Bosons with frustrated hopping on the face-centred cubic lattice at fixed chemical potential: moment bootstrap

Each site of the infinite face-centred cubic lattice holds any number of bosons, n = b†b. A site has 12 neighbours.
H = Σ_⟨ij⟩ (b_i†b_j + h.c.) + 30 Σ n_i(n_i − 1) − 11 Σ n_i.
Bound e, the lowest energy per site over all particle numbers.

Bounds and proved ranges are rounded outwards (lower ends down, upper ends up). Gaps come from the rounded bounds.

For a first lower bound, dropping (b_i + b_j)†(b_i + b_j) ≥ 0 from every bond leaves 30n(n − 1) − 23n on each site. For n = 0, 1, 2, … this convex function starts 0, −23, 14, 111, so e ≥ −23.

Trial states give the upper bounds −11 from mean-field theory, which has n = 1; −11.090 from a product of clusters of 4 sites.

The bootstrap works with the moments of a large periodic lattice's ground state, which stays a ground state when averaged over the space group, complex conjugation and the global phase. Let 1 be a neighbour of site 0, and average over the choices. Then
e = −11⟨n⟩ + 30⟨b†²b²⟩ + 12⟨b₀†b₁⟩.
Minimizing this under constraints that the ground state obeys gives a lower bound. For any operators O, the matrix ⟨O†O′⟩ is positive (positivity), and ⟨[H, O]⟩ = 0 (stationarity). As no O can lower the energy, the matrix G(O, O′) = ½⟨O†[H, O′] + O′†[H, O]⟩ is positive too (stability). For example,
G(b, b) = 11⟨n⟩ − 60⟨b†²b²⟩ − 12⟨b₀†b₁⟩
G(b†, b†) = −11 + 109⟨n⟩ + 60⟨b†²b²⟩ + 12⟨b₀†b₁⟩
G(n, n) = −12⟨b₀†b₁⟩
G(b², b²) = −38⟨b†²b²⟩ − 120⟨b†³b³⟩ − 24⟨b₀†²b₀b₁⟩
G(b†b², b†b²) = −49⟨b†²b²⟩ − 169⟨b†³b³⟩ − 60⟨b†⁴b⁴⟩ − 24⟨b₀†²b₀b₁⟩ − 12⟨b₀†³b₀²b₁⟩
G(b†², b†²) = 76 + 872⟨n⟩ + 758⟨b†²b²⟩ + 120⟨b†³b³⟩ + 48⟨b₀†b₁⟩ + 24⟨b₀†²b₀b₁⟩
G(b, b†b²) = −49⟨b†²b²⟩ − 60⟨b†³b³⟩ − 12⟨b₀†²b₀b₁⟩

The first rung is positivity for the operators 1, b₀², b₀³, and b, b† and n on site 0 and its 12 neighbours. Later rungs add stationarity and stability, which grow with the moments in use, and these groups of operators with their adjoints (not counting any that the first rung has):
hops (24 operators): b_i†b_j, n_j on bonds at site 0
cubics (122 operators): b_i, n_i b_i, n_i b_j, b_i†b_j² on the hops' bonds
pairs (49 operators): b_i², b_i b_j there
quartics (73 operators): b_i†²b_i², b_i†²b_i b_j, n_i n_j there
integers: ⟨O†(n₀ − m)(n₀ − m − 1)O′⟩ is positive, for m = 0…3 and O of degree 2 or less
Each dual certificate is checked in interval arithmetic. Its residual is controlled by a priori bounds ⟨b†ᵏbᵏ⟩ ≤ 1.4, 0.54, 0.21, 0.11, … for k = 1, 2, …, which follow from G(bᵏ, bᵏ) ≥ 0.

Each row keeps the earlier constraints. Where there was a choice, the first column shows the gap that each candidate would leave, and the best was taken. Gaps to −11.090 are relative to the size of the best trial state's hopping energy, which is 0.173.
gap if added | added | moments | largest matrix | e ≥ | gap | seconds (other candidates excluded)
– | first rung | 11 | 14 | −15.001 | 2261% | 0.03
– | stationarity and stability | 19 | 14 | −15.001 | 2261% | 0.04
hops 1136%, cubics 254%, pairs 2261%, quartics 2261%, integers 2260% | cubics | 88 | 74 | −11.529 | 254% | 0.4
hops 247%, pairs 243%, quartics 250%, integers 207% | integers | 154 | 74 | −11.448 | 207% | 0.8
hops 207%*, pairs 207%*, quartics 207% | quartics | 203 | 87 | −11.448 | 207% | 1
hops 201%, pairs 203% | hops | 913 | 111 | −11.437 | 201% | 22
– | pairs | 913 | 111 | −11.437 | 201% | 23
The last rung has 40 stationarity equations. Its gap is 715% without stability, 246% without cubics, 207%* without quartics, 205% without integers, 203% without hops and still 201% without stationarity or without pairs. An asterisk means that the solver stalled short of the optimum, and the entry is the best that was certified with those constraints or some of them.

Some optimal moments of the first and last rungs follow. They are uncertified, and quantities at an optimum use their unrounded values. Extremizing a moment on the last rung, with the energy held below the best trial state's, proves a range for it. A dash marks a first-rung moment that isn't in e, or a range that wasn't calculated.
moment | first rung | last rung | proved range
⟨n⟩ | 1.000 | 0.999 | 0.952 to 1.002
⟨b†²b²⟩ | 0.0000 | 0.0141 | 0.0068 to 0.0157
⟨b₀†b₁⟩ | −0.333 | −0.073 | −0.085 to −0.040
⟨n₀n₁⟩ | – | 0.996 | –
⟨b†³b³⟩ | – | 0.0001 | –
At the last optimum, G(b, b†b²)² ≤ G(b, b) G(b†b², b†b²) reads 0.267² ≤ 11.0 × 0.156. The bounds leave open whether the density is exactly 1. In all, −11.437 ≤ e ≤ −11.090. Fitted to the last rung's moments, the operator A ≈ b₀ − 27.9n₀b₀ − 0.89 Σ_j b_j − 0.091n₀ Σ_j b_j + 3.31 Σ_j n_j b_j has ⟨A†A⟩ = 0.00086 before rounding, against 1.0 for its first term alone, so its square is a nearly tight constraint.

With stationarity, stability, cubics, integers and quartics added, at other chemical potentials:
coefficient of Σ n | e ≥ | trial state's e | ⟨n⟩
−26 | −26.45 | −26.09 | 0.983 to 1.005
−41 | −41.45 | −41.09 | 0.989 to 1.013